The saturation field of the extended Hubbard model on the maple-leaf lattice

Spin-½ electrons move on an infinite two-dimensional lattice with sites A, B, C, D, E and F in each cell. Each cell's bonds, with the far end's cell offset in brackets, are of three types:
  α: A–B, A–F, B–C, C–D, D–E, E–F
  β: A–D(1,0), B–E(0,1), F–C(1,−1)
  γ: A–E(1,0), B–D(1,0), B–F(0,1), C–E(0,1), A–C(1,−1), F–D(1,−1)
Each site has five bonds.

  H = Σ_bonds [−t T_ij + V q_i q_j] + Σ_sites (U/2) q_i²,

with T_ij = Σ_σ (c†_iσ c_jσ + h.c.) and q_i = n_i − 1. Here t = 1, V = 2 and U = 6. There is n = 1 electron per site. A field adds −ω times the total Sᶻ. What is the least ω = ω_c at which the state with all spins up is a ground state?

Bounds are rounded outwards (lower ones down, upper ones up), and Lanczos's values of Δ up. Percentages come from the printed bounds.

A lower bound on ω_c. The polarized state cannot hop, and is an eigenstate of H with energy 0 per site. If one flipped spin changes H by Δ, a dilute gas of them wins for ω < −Δ. Apply 2 S⁻_A − S⁻_B + 2 S⁻_C − 2 S⁻_D + S⁻_E − 2 S⁻_F, summed over the cells R with phase exp(ik·R) at k = (0, π). Lanczos's recursion from this state has the diagonal elements 0, 4, 2169/418, ≈6.5211, ≈5.8621 and squared couplings 136/9, 2926/153, ≈13.976, ≈14.245. Numbers marked ≈ are rounded from exact fractions, which the later steps use. Two vectors give Δ = 2 − √(4 + 136/9) ≤ −2.3716, and further ones −3.1288, −3.2949 and −3.3319.
A larger basis has every configuration, up to translation, that H reaches in a few steps from a flip within one site. With 90 of them, the lowest Δ is about −2.713 at k = (0, 0), −3.083 at (0, π/2), −3.228 at (0, π), −3.146 at (π/3, −π/3), −3.297 at (2π/3, −2π/3), −3.164 at (2π/3, 2π/3) and −3.261 at (π, π/2). At k = (2π/3, −2π/3) the proved bounds are:
steps | configurations | ω_c is at least
1 | 36 | 2.7807
2 | 90 | 3.2965
3 | 180 | 3.3928
4 | 294 | 3.4140
6 | 612 | 3.4190
7 | 810 | 3.4192
The flip can also fall apart. A hole at k = (2π/3, −2π/3) changes H by at most 0.2680, and a distant down electron at k = (0, 0) by at most −2.0000, so ω_c ≥ 1.732, which is no better.

An upper bound. Spread the terms of one cell of H − ωSᶻ − μ Σ q_i over equivalent places in a cluster operator h, or in several (I, II, …). The whole is then a positive sum of symmetric copies of these, so if all spins up is lowest in each, it is an exact ground state. The table has the least ω for which this was proved, with each type of term's total shared equally and with the shares optimized. In equal sharing, each of several clusters counts once for every symmetric copy that it has per cell. All sites are equivalent. Sites are named by position, so B10 is site B of cell (1,0).
row | sites | bonds | equal weights | optimized | excess over 3.4192 | seconds
(a) | A00 D10; A01 C10; A00 B00 | 1β; 1γ; 1α | 12.199 | 12.199 | 257% | <0.1
(b) | A00 B00 D10 | 1α 1β 1γ | 8.336 | 7.353 | 115% | <0.1
(c) | A00 B00 F01 D10 | 1α 1β 3γ | 10.036 | 6.098 | 78% | 0.2
(d) | A00 B00 E01 F01 D10 | 2α 2β 3γ | 6.504 | 5.379 | 57% | 0.4
(e) | A00 B00 E01 F01 C10 D10 | 3α 3β 3γ | 6.643 | 5.092 | 49% | 0.5
(f) | A00 B00 C00 E01 F01 D10 | 3α 2β 4γ | 6.399 | 4.765 | 39% | 0.9
(g) | A00 B00 C00 E01 F01 C10 D10 | 4α 3β 4γ | 6.421 | 4.567 | 34% | 5

Row (a), with sites numbered from 1 as listed, has bonds β 12 in I, γ 12 in II and α 12 in III. At ω = 12.2 and μ = 0, take
  h on I = −3 T_12 + 3.6(q_1² + q_2²)/2 + 6 q_1 q_2 − 14.64(Sᶻ_1 + Sᶻ_2)/2.
  h on II = −6 T_12 + 7.2(q_1² + q_2²)/2 + 12 q_1 q_2 − 29.28(Sᶻ_1 + Sᶻ_2)/2.
  h on III = −6 T_12 + 7.2(q_1² + q_2²)/2 + 12 q_1 q_2 − 29.28(Sᶻ_1 + Sᶻ_2)/2.
All spins up has −7.32, −14.64 and −14.64. With Sᶻ lower by ½, 1, 3/2, … the lowest levels exceed that by about 2.46, 0.001, 9.78, 14.64 on I; 4.92, 0.002, 19.56, 29.28 on II; 4.92, 0.002, 19.56, 29.28 on III. So ω_c ≤ 12.2. The table's 12.199 has a separate certificate, not shown, with less rounded coefficients.

Row (b) has bonds α 12, β 13, γ 23. At ω = 7.36 and μ = 0, take
  h = −6 T_12 − 3 T_13 − 6 T_23 + 3.487 q_1² + 11.027 q_2² + 3.486 q_3² + 12 q_1 q_2 + 6 q_1 q_3 + 12 q_2 q_3 + 0.994 q_1 − 1.989 q_2 + 0.995 q_3 − 11.054 Sᶻ_1 − 22.051 Sᶻ_2 − 11.055 Sᶻ_3.
All spins up has −22.08. The levels exceed that by about 2.83, 0.01, 4.00, 10.91, 32.60, 44.16. So ω_c ≤ 7.36. The table's 7.353 has a separate certificate.

Row (c) has bonds α 12, β 14, γ 23 24 34. At ω = 6.1 and μ = −0.819, take
  h = −6 T_12 − 3 T_14 − 1.23 T_23 − 3.813 T_24 − 0.957 T_34 + 6.089 q_1² + 9.285 q_2² − 0.498 q_3² + 3.124 q_4² + 12 q_1 q_2 + 6 q_1 q_4 + 4.833 q_2 q_3 + 6.043 q_2 q_4 + 1.124 q_3 q_4 + 1.08 q_1 + 1.487 q_2 + 0.176 q_3 + 2.171 q_4 − 12.886 Sᶻ_1 − 14.423 Sᶻ_2 − 2.13 Sᶻ_3 − 7.161 Sᶻ_4.
All spins up has −18.3. The levels exceed that by about 0.10, 0.003, 0.005, 1.40, 5.64, 10.72, 29.65, 36.60. So ω_c ≤ 6.1. The table's 6.098 has a separate certificate.

Row (e) has bonds α 12 34 56, β 16 23 45, γ 24 26 46. At ω = 5.1 and μ = 0, take
  h = −6(T_12 + T_34 + T_56)/3 − 3(T_16 + T_23 + T_45)/3 − 6(T_24 + T_26 + T_46)/3 + 1.733(q_1² + q_3² + q_5²)/3 + 16.267(q_2² + q_4² + q_6²)/3 + 12(q_1 q_2 + q_3 q_4 + q_5 q_6)/3 + 6(q_1 q_6 + q_2 q_3 + q_4 q_5)/3 + 12(q_2 q_4 + q_2 q_6 + q_4 q_6)/3 − 1.103(q_1 + q_3 + q_5)/3 + 1.103(q_2 + q_4 + q_6)/3 − 10.632(Sᶻ_1 + Sᶻ_3 + Sᶻ_5)/3 − 19.968(Sᶻ_2 + Sᶻ_4 + Sᶻ_6)/3.
All spins up has −15.3. The levels exceed that by about 0.16, 0.009, 0.62, 1.21, 1.89, 2.54, 6.46, 10.31, 15.76, 19.14, 26.05, 30.60. So ω_c ≤ 5.1. The table's 5.092 has a separate certificate.

Row (g) is best, and equal weights reach only 6.399. Result: 3.4192 ≤ ω_c ≤ 4.567. So no larger complex can lie more than 1.1478 per flip below the best of the trial states. The upper bound comes from row (g), by a separate certificate that is not shown.